Three-index conditions on a few orbitals: GaO at 2.1 Å, (9e, 8o)

The bond is stretched from 1.71 to 2.1 Å. H is the Coulomb Hamiltonian of 9 electrons in the 8 natural orbitals of a ²B₁ CASSCF/cc-pVDZ solution, with 15 inner orbitals (8 a₁, 1 a₂, 3 b₁, 3 b₂) kept full. This finite model is defined by its integrals in double precision, and its lower bounds say nothing about the continuum.

Orbitals (C2v labels; main atomic weights; outer means beyond the valence shells):
1 (a₁): Ga 4sσ
2 (a₁): σ on O; O 2s 88%, O 2p 8%
3 (b₂): O 2pπ
4 (a₁): σ; O 2p 78%, Ga 4p 17%
5 (b₁): O 2pπ
6 (a₁): σ*; Ga 4p 50%, O 2p 11%, non-valence 30%
7 (b₂): partly outer O pπ
8 (b₁): outer O pπ

The determinant Φ with occupations |22221000⟩ and unpaired spins up lies at −1998.0391 hartree. E is H's lowest doublet eigenvalue, in millihartree (mEh) from there, and −E will be called the correlation energy. On which orbitals must T1 and T2′ be imposed to mend the DQG lower bound?

Energy bounds are rounded outwards (lower ones down, upper ones up). The gaps and percentages that follow come from the printed numbers.

⟨H⟩ is linear in the one- and two-electron density matrices (the moments), so its minimum under conditions that every state obeys is a lower bound, here certified in interval arithmetic. The minimizing moments are called the optimum. With annihilators a, occupations n = a†a and their total N, ⟨B†B⟩ ≥ 0 for any linear combination B of monomials aa (D), a†a† (Q) or a†a (G). For aaa (T1) or a†aa (T2), the three-electron terms cancel in ⟨B†B + BB†⟩ ≥ 0. T2′ is ⟨B†B + CC†⟩ ≥ 0, where C is of type a†aa and B adds single annihilators to it. With S_z = S = 1/2, the sum rules are ⟨X(N↑ − 5)⟩ = ⟨X(N↓ − 4)⟩ = ⟨XS₊⟩ = 0 for X = 1 or a†a.

Full CI (588 ²B₁ functions) gives a state Ψ with the leading weights |22221000⟩ 0.962, |22111110⟩ 0.010, |22201200⟩ 0.0082, |22021020⟩ 0.0054, |22210101⟩ 0.0043, |22120011⟩ 0.0042 and occupations 1.999, 1.998, 1.972, 1.966, 0.992, 0.035, 0.028, 0.010. Another doublet lies only about 3.0 mEh higher, so an optimum may resemble a mixture of states more than Ψ. Ψ proves E ≤ −80.672 and is numerically exact, so a lower bound's gap to that is its own slack. DQG gives E ≥ −92.96 in 1.2 s, a gap of 12.288 mEh, or 15% of the correlation energy.

Restricted to k orbitals, T1 and T2′ are matrices with one row for each operator, or C(2k,3) + 2k C(2k,2) + 2k rows. The DQG optimum, with (uncertified) occupations 1.989, 1.993, 1.584, 1.945, 1.400, 0.040, 0.027, 0.022, violates them by over 10⁻⁵ on 7 of the 28 pairs, 46 of the 56 triples and 69 of the 70 quadruples of orbitals. An eigenvalue is the least value of a condition's mean square over B with coefficients of norm 1. Each line below adds the conditions on one of the most violated sets to DQG, or on all sets of a size at once, as separate matrices.
orbitals | rows | lowest eigenvalue | E ≥ | DQG gap closed
{5,8} | 32 | −0.0024 | −92.90 | 0.5%
{3,7} | 32 | −0.00084 | −92.96 | 0%
{1,4,7} | 116 | −0.0049 | −92.64 | 2.6%
{1,4,6} | 116 | −0.0045 | −92.53 | 3.5%
{1,4,8} | 116 | −0.0038 | −92.75 | 1.7%
{1,2,4,7} | 288 | −0.0052 | −92.46 | 4.1%
{1,3,4,7} | 288 | −0.0052 | −92.52 | 3.6%
{1,2,4,6} | 288 | −0.0050 | −91.69 | 10%
{1,4,6,7} | 288 | −0.0050 | −92.21 | 6.1%
all pairs | 896 | – | −92.87 | 0.7%
all triples | 6496 | – | −91.33 | 13%

Now grow the best of those quadruples, 1 [Ga 4sσ], 2 [σ on O], 4 [σ] and 6 [σ*], by adding each time the orbital that exposes the lowest eigenvalue. The DQG optimum violates T1 on the set. Take B₁ = a₄↓a₄↑a₁↓ and B₂ = a₆↓a₆↑a₁↓ (braces are anticommutators).
rounded mean of | Ψ | DQG
{B₁†, B₁} = n₁↓n₄↑n₄↓ + (1−n₁↓)(1−n₄↑)(1−n₄↓) = 1 − n₁↓ − n₄↑ − n₄↓ + n₁↓n₄↑ + n₁↓n₄↓ + n₄↑n₄↓ | 0.974 | 0.959
{B₂†, B₂} = n₁↓n₆↑n₆↓ + (1−n₁↓)(1−n₆↑)(1−n₆↓) | 0.009 | 0.007
{B₁†, B₂} = [n₁↓ + (1−n₁↓)]a†₄↑a†₄↓a₆↓a₆↑ = a†₄↑a†₄↓a₆↓a₆↑ | −0.091 | −0.100
In the last column the cross term's size exceeds the Cauchy–Schwarz limit √(0.959×0.007) = 0.082. For B = B₁ + 8B₂, ⟨B†B + BB†⟩ = 0.959 + 64×0.007 − 16×0.100 = −0.193, against 0.094 in Ψ.
The DQG optimum violates T2′ on the set. Take B₁ = a†₆↑a₄↓a₁↓ and B₂ = a†₄↑a₆↓a₁↓.
rounded mean of | Ψ | DQG
{B₁†, B₁} = n₁↓n₄↓(1−n₆↑) + (1−n₁↓)(1−n₄↓)n₆↑ = n₆↑ + n₁↓n₄↓ − n₁↓n₆↑ − n₄↓n₆↑ | 0.974 | 0.961
{B₂†, B₂} = n₁↓(1−n₄↑)n₆↓ + (1−n₁↓)n₄↑(1−n₆↓) | 0.009 | 0.007
{B₁†, B₂} = −[n₁↓ + (1−n₁↓)]a†₄↑a†₄↓a₆↓a₆↑ = −a†₄↑a†₄↓a₆↓a₆↑ | 0.091 | 0.100
In the last column the cross term's size exceeds the Cauchy–Schwarz limit √(0.961×0.007) = 0.082. For B = B₁ − 8B₂, ⟨B†B + BB†⟩ = 0.961 + 64×0.007 − 16×0.100 = −0.191, against 0.094 in Ψ. With 288 rows on {1,2,4,6} (1.0 s), E ≥ −91.69: 10% of the DQG gap is closed.

Adding orbital 3, 5, 7 or 8 would expose an eigenvalue of −0.0017, −0.0022, −0.0032 or −0.0024, so 7 [partly outer O pπ] is next. The previous optimum violates T1 on the enlarged set. Take B₁ = a₇↓a₆↑a₁↓ and B₂ = a₇↑a₆↓a₁↓.
rounded mean of | Ψ | optimum
{B₁†, B₁} = n₁↓n₆↑n₇↓ + (1−n₁↓)(1−n₆↑)(1−n₇↓) = 1 − n₁↓ − n₆↑ − n₇↓ + n₁↓n₆↑ + n₁↓n₇↓ + n₆↑n₇↓ | 0.0041 | 0.0010
{B₂†, B₂} = n₁↓n₆↓n₇↑ + (1−n₁↓)(1−n₆↓)(1−n₇↑) | 0.0040 | 0.0008
{B₁†, B₂} = [n₁↓ + (1−n₁↓)]a†₆↑a†₇↓a₇↑a₆↓ = a†₆↑a†₇↓a₇↑a₆↓ | −0.0017 | −0.0022
In the last column the cross term's size exceeds the Cauchy–Schwarz limit √(0.0010×0.0008) = 0.0009. For B = B₁ + B₂, ⟨B†B + BB†⟩ = 0.0010 + 0.0008 − 2×0.0022 = −0.0026, against 0.0047 in Ψ.
The previous optimum violates T2′ on the enlarged set. Take B₁ = a†₄↓a₇↓a₁↓ and B₂ = a†₄↑a₇↑a₁↓.
rounded mean of | Ψ | optimum
{B₁†, B₁} = n₁↓(1−n₄↓)n₇↓ + (1−n₁↓)n₄↓(1−n₇↓) = n₄↓ − n₁↓n₄↓ + n₁↓n₇↓ − n₄↓n₇↓ | 0.0028 | 0.0011
{B₂†, B₂} = n₁↓(1−n₄↑)n₇↑ + (1−n₁↓)n₄↑(1−n₇↑) | 0.0029 | −0.0005
{B₁†, B₂} = −[n₁↓ + (1−n₁↓)]a†₄↑a†₇↓a₇↑a₄↓ = −a†₄↑a†₇↓a₇↑a₄↓ | −0.0013 | −0.0021
The last column's −0.0005 for B₂ is already impossible, and the cross term makes it worse. For B = B₁ + B₂, ⟨B†B + BB†⟩ = 0.0011 − 0.0005 − 2×0.0021 = −0.0036, against 0.0031 in Ψ. With 580 rows on {1,2,4,6,7} (1.5 s), E ≥ −91.23: 14% of the DQG gap is closed.

Adding orbital 3, 5 or 8 would expose an eigenvalue of −0.0055, −0.0039 or −0.0035, so 3 [O 2pπ] is next. The previous optimum violates T1 on the enlarged set. For B = a₇↓a₃↓a₁↓, {B†, B} = n₁↓n₃↓n₇↓ + (1−n₁↓)(1−n₃↓)(1−n₇↓) = 1 − n₁↓ − n₃↓ − n₇↓ + n₁↓n₃↓ + n₁↓n₇↓ + n₃↓n₇↓ has the rounded mean 0.000 in Ψ, but −0.003 in that optimum.
The previous optimum violates T2′ on the enlarged set. Take B₁ = a†₇↑a₃↓a₁↓ and B₂ = a†₃↑a₇↓a₁↓.
rounded mean of | Ψ | optimum
{B₁†, B₁} = n₁↓n₃↓(1−n₇↑) + (1−n₁↓)(1−n₃↓)n₇↑ = n₇↑ + n₁↓n₃↓ − n₁↓n₇↑ − n₃↓n₇↑ | 0.9777 | 0.5764
{B₂†, B₂} = n₁↓(1−n₃↑)n₇↓ + (1−n₁↓)n₃↑(1−n₇↓) | 0.0064 | 0.0046
{B₁†, B₂} = −[n₁↓ + (1−n₁↓)]a†₃↑a†₃↓a₇↓a₇↑ = −a†₃↑a†₃↓a₇↓a₇↑ | 0.0742 | 0.0547
In the last column the cross term's size exceeds the Cauchy–Schwarz limit √(0.5764×0.0046) = 0.0515. For B = B₁ − 9B₂, ⟨B†B + BB†⟩ = 0.5764 + 81×0.0046 − 18×0.0547 = −0.0356, against 0.1605 in Ψ. With 1,024 rows on {1,2,3,4,6,7} (3.1 s), E ≥ −88.54: 36% of the DQG gap is closed.

Adding orbital 5 or 8 would expose an eigenvalue of −0.0024 or −0.0018, so 5 [O 2pπ] is next. With 1,652 rows on {1,2,3,4,5,6,7} (4.4 s), E ≥ −87.59: 44% of the DQG gap is closed.

Orbital 8 [outer O pπ] comes last. With 2,496 rows on {1,2,3,4,5,6,7,8} (12 s), E ≥ −80.985: 97% of the DQG gap is closed, and 0.313 mEh (0.39% of the correlation energy) is left.